Relaxation rate of a birth–death process with inflow

A count n = 0, 1, 2, … rises by one at rate b(n) = 12 (inflow) and falls by one at rate d(n) = 6n + 0.2n(n − 1) (decay + pairwise competition). Bound the generator's gap Δ, with no cut-off on n.

Bounds are rounded outwards (lower ones down, upper ones up), and the constant B in Hardy's inequality is rounded up. Percentages come from the printed bounds.

For any observable f, the differences f(n+1) − f(n) decay under a tridiagonal matrix whose row n is −d(n), a(n) = b(n) + d(n+1), −b(n+1). Constants drop out, so its lowest level is Δ. A positive trial vector with successive ratios v(n) gives Chen's Barta-type bound Δ ≥ inf κ(n), κ = a(n) − d(n)/v(n−1) − b(n+1)v(n).
With v = 1, κ = 0.4n + 6, and runs 6, 6.4, 6.8, 7.2, 7.6, 8, …. Its least value is at n = 0, so Δ ≥ 6.

From π(n+1)/π(n) = b(n)/d(n+1), the equilibrium π runs 0.144, 0.287, 0.278, 0.174, 0.079, 0.028, 0.0080, …, with median 2. Hardy's inequality gives Δ ≥ 1/(4B), where B is the largest product of a tail's probability and the resistance Σ1/(πb) between it and the median. From the unrounded π, the largest on each side are 0.144 × 0.870 for n ≤ 0 and 0.117 × 0.779 for n ≥ 4. So Δ ≥ 1/(4 × 0.126) ≥ 1.98.

To force κ ≥ x, take p(n) = b(n+1)v(n) from the pivots p(n) = a(n) − x − b(n)d(n)/p(n−1):
n | b | d | a | p at x = 6.6, rounded down | at 6.8, up
0 | 12 | 0 | 18 | 11.4 | 11.2
1 | 12 | 6 | 24.4 | 11.4 | 11.2
2 | 12 | 12.4 | 31.2 | 11.5 | 11.2
3 | 12 | 19.2 | 38.4 | 11.7 | 11.1
4 | 12 | 26.4 | 46 | 12.3 | 10.7
5 | 12 | 34 | 54 | – | 9.07
6 | 12 | 42 | 62.4 | – | 0.0322
7 | 12 | 50.4 | 71.2 | – | −18718
As p(4) ≥ b(5), continue with v = 1. Then κ(5 + j) − 6.6 ≥ 0.4j + 1.4 ≥ 0, so Δ ≥ 6.6. The pivot −18718 shows that a finite block has a level at or below 6.8, so Δ ≤ 6.8.

The same two tests, with x optimized:
pivots kept | tail v | Δ ≥ | Δ ≤ | width over the best upper bound | seconds
2 | 1 | 6.26 | 12.2 | 88% | 0.03
3 | 1 | 6.46 | 9.32 | 43% | 0.03
5 | 1 | 6.672 | 7.17 | 7.4% | 0.02
6 | 1 | 6.701 | 6.87 | 2.5% | 0.03
8 | 1 | 6.71288 | 6.7230 | 0.15% | 0.02
9 | 1 | 6.71340 | 6.7154 | 0.030% | 0.03
11 | 1 | 6.71352 | 6.71357 | <0.001% | 0.02

So 6.71352 ≤ Δ ≤ 6.71357, a width of under 0.001% of the upper bound. Hardy reaches 29% of that bound, and v = 1 reaches 89%. The test function n has ⟨b⟩/Var n ≈ 12.0/1.78, about 1.00 times that bound (uncertified).